The Neumann gap of a polyomino of 19 squares

· · · A · ·
· · · B C D
E F G H · ·
I J K L M N
O P Q R · S

With ∂ψ/∂n = 0 on the boundary of these 19 unit squares, the continuum −∇² has λ₁ = 0. Bound λ₂. Where does the comparison with a graph lose?

Bounds are rounded outwards (lower ones down, upper ones up). Widths come from the printed bounds.

Let m be the mean of ψ on a square. Over adjacent pairs, Σ(m − m′)² ≤ ∫|∇ψ|², and the variance within the squares is at most ∫|∇ψ|²/π². Adding the variances between and within them gives 1/λ₂ ≤ 1/a + 1/π², where a is the gap of the squares' graph Laplacian.

Dropping EI, FJ, GK, OP, PQ and QR leaves a tree. Join every pair of squares by its path. By Cauchy–Schwarz, 19/a is at most the largest total length of the paths through one link.

link | smaller side | sizes | each side's summed distances to it | total length
HL | ABCDEFGH | 8, 11 | 14, 22 | 8×11 + 11×14 + 8×22 = 418
KL | IJKOPQ | 6, 13 | 9, 29 | 6×13 + 13×9 + 6×29 = 369
JK | IJOP | 4, 15 | 4, 43 | 4×15 + 15×4 + 4×43 = 292
BH | ABCD | 4, 15 | 4, 39 | 4×15 + 15×4 + 4×39 = 276
GH | EFG | 3, 16 | 3, 41 | 3×16 + 16×3 + 3×41 = 219
LM | MNS | 3, 16 | 3, 38 | 3×16 + 16×3 + 3×38 = 210
IJ | IO | 2, 17 | 1, 59 | 2×17 + 17×1 + 2×59 = 169
FG | EF | 2, 17 | 1, 57 | 2×17 + 17×1 + 2×57 = 165
BC | CD | 2, 17 | 1, 55 | 2×17 + 17×1 + 2×55 = 161
MN | NS | 2, 17 | 1, 54 | 2×17 + 17×1 + 2×54 = 159
IO | O | 1, 18 | 0, 76 | 18 + 76 = 94
EF | E | 1, 18 | 0, 74 | 18 + 74 = 92
CD | D | 1, 18 | 0, 72 | 18 + 72 = 90
NS | S | 1, 18 | 0, 71 | 18 + 71 = 89
JP | P | 1, 18 | 0, 61 | 18 + 61 = 79
AB | A | 1, 18 | 0, 57 | 18 + 57 = 75
KQ | Q | 1, 18 | 0, 50 | 18 + 50 = 68
LR | R | 1, 18 | 0, 43 | 18 + 43 = 61

So a ≥ 1/22 and λ₂ ≥ 0.0452. The full Laplacian has the diagonal (1, 3, 2, 1, 2, 3, 3, 3, 3, 4, 4, 4, 2, 2, 2, 3, 3, 2, 1). With 0.143 taken off it, the pivots are 0.857, 1.69, 1.27, 0.067, 1.86, 2.32, 2.43, −1.70, 2.18, 2.63, 3.02, 4.28, 1.62, 1.24, 1.24, 1.12, 1.11, 0.510, 0.0057. Only H's is negative, so a > 0.143 and λ₂ ≥ 0.140. From above, try a bilinear ψ with these corner values:

 ·  ·  · 17 17  ·  ·
 ·  ·  · 15 16 20 22
−7 −6 −3  5 12 20 22
−7 −6 −4 −1 −1 −5 −6
−7 −7 −5 −4 −4 −6 −7
−8 −7 −6 −5 −5 −7 −7

Summed from A to S, ∫|∇ψ|² = (16 + 426 + 256 + 24 + 6 + 40 + 280 + 664 + 4 + 30 + 52 + 54 + 82 + 12 + 4 + 16 + 12 + 6 + 4)/6 = 994/3, ∫ψ² = (9514 + 5388 + 10528 + 15888 + 1524 + 832 + 154 + 826 + 1642 + 1104 + 466 + 252 + 616 + 1302 + 1894 + 1414 + 906 + 732 + 1642)/36 = 14156/9 and ∫ψ = 0. Without its mean, ψ gives λ₂ ≤ 0.211. On triangles of diameter h, Crouzeix–Raviart elements with Liu's correction, and conforming linear ones, give these lower and upper bounds:

h | edges | lower | upper | width/upper | time
1 | 128 | 0.160 | 0.214 | 25% | 10 ms
1/2 | 484 | 0.175 | 0.197 | 11% | 20 ms
1/4 | 1880 | 0.1812 | 0.1897 | 4.5% | 50 ms
1/8 | 7408 | 0.1837 | 0.1871 | 1.8% | 0.4 s (also bounding λ₃ to λ₆)

Test each step on an accurate normalized trial state, of energy 0.1854 (uncertified). Its Σ(m − m′)² is 0.146, which is 79% of that energy. Its means carry 98.7% of the norm, and their Rayleigh quotient on the graph is 0.148, against a ≈ 0.143. The largest jumps in m are 0.22 at BH, 0.15 at HL, 0.13 at BC and 0.11 at GH.